Handy–Bessis bounds for a symmetric top in the potential −10 cos²θ, with M = 1 and K = −2

A symmetric top, whose axis is at an angle θ to a field, has H = J² + V with V = −10 cos²θ. Energies are in units of the rotational constant B, and leave out the constant (A − B)K². The angular momentum is M = 1 about the field and K = −2 about the axis, and J is not truncated. Bound the lowest level of this sector, E₀.

Bounds, including derived ones, are rounded outwards (lower ones down, upper ones up). Widths come from the printed numbers.

Let z = cos θ, with a prime for d/dz. The lowest state has no node, so μₜ = ∫zᵗ Gψ dz, with G = (1 − z)^(3/2) (1 + z)^(1/2), are the moments of a positive measure. For a test function Gh, (H − E)Gh = GR with
  R = (z² − 1)h″ + (6z + 2)h′ + (−10z² + 6 − E)h.
At E = E₀, ∫GRψ dz = 0. Taking h = zᵗ gives
  −10μₜ₊₂ + [(t + 2)(t + 3) − E]μₜ + 2tμₜ₋₁ − t(t − 1)μₜ₋₂ = 0
With μ₀ = 1, in terms of E and μ₁,
  μ₂ = 0.6 − 0.1E
  μ₃ = 0.2 + 1.2μ₁ − 0.1Eμ₁
  μ₄ = 1 − 0.26E + 0.01E² + 0.4μ₁
  μ₅ = 0.96 − 0.08E + 3μ₁ − 0.42Eμ₁ + 0.01E²μ₁
  μ₆ = 3.64 − 1.072E + 0.068E² − 0.001E³ + 2.64μ₁ − 0.12Eμ₁

Their Hankel matrix must be positive, also when weighted by 1 − z². For instance,
  μ₂ − μ₁² = 0.6 − 0.1E − μ₁² ≥ 0
  μ₂μ₄ − μ₃² = 0.56 − 0.256E + 0.032E² − 0.001E³ − 0.24μ₁ − 1.44μ₁² + 0.24Eμ₁² − 0.01E²μ₁² ≥ 0
Where that fails, some h has R > 0, which the integral above forbids at E₀. At E = 1,
  h = z² + 0.5
  h′ = 2z
  h″ = 2
  R = −10z⁴ + 14z² + 4z + 0.5
R is positive for −1 < z < 1, with minimum 0.21 at z ≈ −0.147. As h > 0 too, the local energy E + R/h exceeds E, and E₀ > 1 (Barta).
At E = 2.66,
  h = z⁴ + 1.5z² − 0.7z + 1.4
  h′ = 4z³ + 3z − 0.7
  h″ = 12z² + 3
  R = −10z⁶ + 24.34z⁴ + 15z³ + 0.01z² − 0.538z + 0.276
R is positive for −1 < z < 1, with minimum 0.029 at z ≈ −0.540. Also h > 0, so E₀ > 2.66.
At E = 4,
  h = −z² + z − 1.3
  h′ = −2z + 1
  h″ = −2
  R = 10z⁴ − 10z³ − 3z² + 4z + 1.4
R is positive for −1 < z < 1, with minimum 0.20 at z ≈ −0.373. Here h < 0, so the local energy E + R/h is below E, and E₀ < 4.
At E = 2.9,
  h = −z⁴ + 1.6z³ − 2z² + 2.1z − 2.62
  h′ = −4z³ + 4.8z² − 4z + 2.1
  h″ = −12z² + 9.6z − 4
  R = 10z⁶ − 16z⁵ − 19.1z⁴ + 14.36z³ + 13.6z² + 1.51z + 0.078
R is positive for −1 < z < 1, with minimum 0.033 at z ≈ −0.0623. Here h < 0, so the local energy E + R/h is below E, and E₀ < 2.9.
The table has the best bounds found as more moments are used, each with an exactly checked h. Diagonalization guides the search for E. The interval's width is relative to the first excitation energy in this sector, E₁ − E₀ ≈ 6.18.

moments up to | matrix size | E₀ | width | seconds
z² | 2 | [−4.1, 6.1] | 1.7 | 0.03
z⁴ | 3 | [1.5, 3.8] | 0.37 | 0.03
z⁶ | 4 | [2.69, 2.89] | 0.032 | 0.03
z⁸ | 5 | [2.7866, 2.7940] | 0.0012 | 0.04
z¹⁰ | 6 | [2.79011, 2.79030] | 3.1×10⁻⁵ | 0.05
z¹² | 7 | [2.7902001, 2.7902034] | 5.3×10⁻⁷ | 0.06
z¹⁴ | 8 | [2.79020164, 2.79020169] | 8.1×10⁻⁹ | 0.07

With moments up to z⁶: without the matrix weighted by 1 − z², only E₀ ≤ 2.91 is found.

Perturbation theory about the free top multiplies its lowest state by 1 + h₁ + h₂ + …, with
  h₁ = (−10z + 15z²)/21
  h₂ = (−3400z + 3000z² − 4900z³ + 3675z⁴)/18522
Its partial sums, of the terms as rounded, compare with the best bounds on E₀ as follows.

order | energy term | sum | (sum − nearer bound)/(E₁ − E₀)
0 and 1 | 76/21 ≈ 3.61905 | 3.61905 | 0.13
2 | −6400/9261 ≈ −0.69107 | 2.92798 | 0.022
3 | ≈ −0.17380 | 2.75418 | −0.0058
4 | ≈ 0.00497 | 2.75915 | −0.0050
5 | ≈ 0.02763 | 2.78678 | −5.5×10⁻⁴
6 | ≈ 0.00915 | 2.79593 | 9.3×10⁻⁴

Let E* be the lowest level for M = 2. With test functions (1 − z)² h,
  R = (z² − 1)h″ + (6z + 4)h′ + (−10z² + 6 − E)h
  −10μₜ₊₂ + [(t + 2)(t + 3) − E]μₜ + 4tμₜ₋₁ − t(t − 1)μₜ₋₂ = 0
  μ₂ = 0.6 − 0.1E
  μ₃ = 0.4 + 1.2μ₁ − 0.1Eμ₁
  μ₄ = 1 − 0.26E + 0.01E² + 0.8μ₁
At E = −0.36,
  h = z⁴ + z³ + 1.7z² − 0.08z + 0.676
  h′ = 4z³ + 3z² + 3.4z − 0.08
  h″ = 12z² + 6z + 3.4
  R = −10z⁶ − 10z⁵ + 25.36z⁴ + 47.16z³ + 27.852z² + 6.6112z + 0.57936
R is positive for −1 < z < 1, with minimum 0.0092 at z ≈ −0.759. Also h > 0, so E* > −0.36.
At E = −0.24,
  h = −z⁴ + 2z³ + 2.7z − 1.28
  h′ = −4z³ + 6z² + 2.7
  h″ = −12z² + 12z
  R = 10z⁶ − 20z⁵ − 42.24z⁴ + 17.48z³ + 48.8z² + 21.048z + 2.8128
R is positive for −1 < z < 1, with minimum 0.033 at z ≈ −0.868. Here h changes sign at z ≈ 0.428. Kept only where h < 0, so that hR < 0, the test function is a trial state of energy below E, so E* < −0.24.
Moments up to z¹⁴ put E* in [−0.31810283, −0.31810281], and E* − E₀ in [−3.10830452, −3.10830445].